Certified bond orders and charges of 6-aminofulvene in the extended Hubbard model

The molecule is C₆H₇N, with the SMILES NC=C1C=CC=C1. Its seven heavy atoms, numbered in that order, have one π orbital each, and the seven bonds are 1–2–…–7 and 3–7. The Hamiltonian is H = −t Σ hᵢⱼ + Σ εᵢnᵢ + U Σ nᵢ↑nᵢ↓ + V Σ (nᵢ − zᵢ)(nⱼ − zⱼ), where hᵢⱼ = Σσ (c†ᵢσ cⱼσ + h.c.) hops along a bond. Here t = 1, U = 4 and V = 1.5 on the bonds, so energies are in units of t. The site energy εᵢ is −3.5 on nitrogen 1, and 0 elsewhere. The core charge zᵢ is 2 on atom 1, and 1 elsewhere.

Consider the lowest state of this finite lattice model with eight π electrons and total spin S = Sᶻ = 0, or the equal mixture if there are several. We bound its expectation values of 12 local operators X, such as h₄₅, n₁, n₂↑n₂↓ and S₄·S₅. A bond's order is ⟨hᵢⱼ⟩/2.

Bounds are rounded outwards (lower ones down, upper ones up, after a tiny safety margin that can shift even round values). Ratios and percentages come from the printed numbers.

The Hückel levels are −3.788, −2.083, −0.918, −0.618, 0.402, 1.618 and 1.887, so eight free electrons close a shell below a gap of 1.020. Atom by atom, the frontier orbitals are (0, 0, 0, 0.60, 0.37, −0.37, −0.60) at −0.618 and (0.19, −0.75, 0.11, 0.36, −0.25, −0.25, 0.36) at 0.402. A Lanczos vector of spin 0 over 1225 determinants shows that the lowest singlet has ⟨H⟩ ≤ −7.7653, against −6.9770 for the best determinant found, a correlation energy of 0.7883. So that singlet's ⟨X⟩ lies between the least and greatest values over all moments that obey its ceiling on ⟨H⟩, make ⟨A†B⟩ a positive semidefinite matrix, and have ⟨A†Z⟩ = 0 for Z = Σnᵢ − 8 and the total Sᶻ and S⁺. They are also invariant under spin rotations and the symmetry (4↔7, 5↔6). A and B run over 1, cᵢσ, nᵢ, nᵢ↑nᵢ↓, cᵢ↑cᵢ↓ and the spins Sᵢ and the families below, together with adjoints, spin-rotated images and i ↔ j.

level | added | moments | ⟨H⟩ ≥ | room under the ceiling | room/correlation energy | seconds for all X
1 | nᵢ↓cᵢ↑ on the 7 atoms | 136 | −9.5362 | 1.7709 | 225% | 2.8
2 | c†c and cc on all 21 pairs (the D, Q and G conditions); Sᶻᵢcⱼ↑ + S⁻ᵢcⱼ↓ on the 7 bonds | 550 | −7.9156 | 0.1503 | 19% | 32
3 | nᵢcⱼ↑ on the 7 bonds; c†ⱼ↓cᵢ↑cᵢ↓ on the 7 bonds; Sᶻᵢcₖ↑ + S⁻ᵢcₖ↓ on the 8 pairs i, k two bonds apart | 1114 | −7.8484 | 0.0831 | 11% | 91
4 | stationarity conditions, ⟨[H, A†B]⟩ = 0, true of any eigenstate, for A and B of the form cᵢ↑ or nᵢ↓cᵢ↑ | 1131 | −7.8466 | 0.0813 | 10% | 94

Each end of each interval on ⟨X⟩ has its own verified certificate.

X | free electrons | level 1 | level 2 | level 3 | level 4 | symmetry-averaged trial state
h₁₂ | 0.696 | [−0.88, 1.95] | [0.40, 1.23] | [0.510, 1.123] | [0.718, 0.935] | 0.818
h₂₃ | 1.355 | [−0.80, 2.00] | [0.86, 1.68] | [1.034, 1.621] | [1.118, 1.505] | 1.406
h₃₄ | 0.971 | [−0.28, 1.42] | [0.45, 1.02] | [0.507, 0.942] | [0.604, 0.866] | 0.703
h₄₅ | 1.508 | [−0.06, 2.00] | [1.03, 1.71] | [1.162, 1.661] | [1.228, 1.589] | 1.499
h₅₆ | 1.103 | [−0.81, 2.00] | [0.32, 1.29] | [0.422, 1.159] | [0.536, 1.046] | 0.748
h₄₅ − h₃₄ | 0.537 | [−1.35, 2.08] | [0.12, 1.16] | [0.313, 1.078] | [0.417, 0.934] | 0.796
n₁ | 1.915 | [0.88, 2.01] | [1.54, 1.96] | [1.639, 1.933] | [1.745, 1.857] | 1.822
n₂ | 0.560 | [0.20, 1.82] | [0.74, 1.26] | [0.808, 1.188] | [0.934, 1.074] | 0.997
n₁↑n₁↓ | 0.917 | [0.01, 1.01] | [0.55, 0.96] | [0.645, 0.934] | [0.749, 0.859] | 0.824
n₂↑n₂↓ | 0.078 | [−0.01, 0.86] | [0.04, 0.34] | [0.069, 0.288] | [0.133, 0.204] | 0.163
S₁·S₂ | −0.045 | [−0.67, 0.67] | [−0.190, 0.003] | [−0.143, −0.004] | [−0.096, −0.021] | −0.051
S₄·S₅ | −0.213 | [−0.72, 0.72] | [−0.53, −0.22] | [−0.497, −0.280] | [−0.464, −0.301] | −0.412

Level 2 proves that bond 4–5 has a higher order than 3–4 and that the interaction lowers ⟨S₄·S₅⟩. Level 4 proves that the interaction raises ⟨n₂↑n₂↓⟩. Subtracting level 4's intervals of h₄₅ and h₃₄ would give [0.362, 0.985], 1.21 times as wide as bounding the difference itself. Stationarity narrows the intervals by 25% for S₄·S₅ up to 68% for n₂↑n₂↓.

A worse trial state raises the ceiling. At level 3 the interval for h₃₄ then grows like this:

ceiling raised by | room | interval | width/√room
0 | 0.0831 | [0.507, 0.942] | 1.5
0.08 | 0.1631 | [0.412, 1.019] | 1.5
0.2 | 0.2831 | [0.305, 1.101] | 1.5
1 | 1.0831 | [−0.139, 1.364] | 1.4

From the first row to the third, the width goes as the room to the power 0.49, near the ½ expected if the least energy at fixed ⟨X⟩ is quadratic in ⟨X⟩.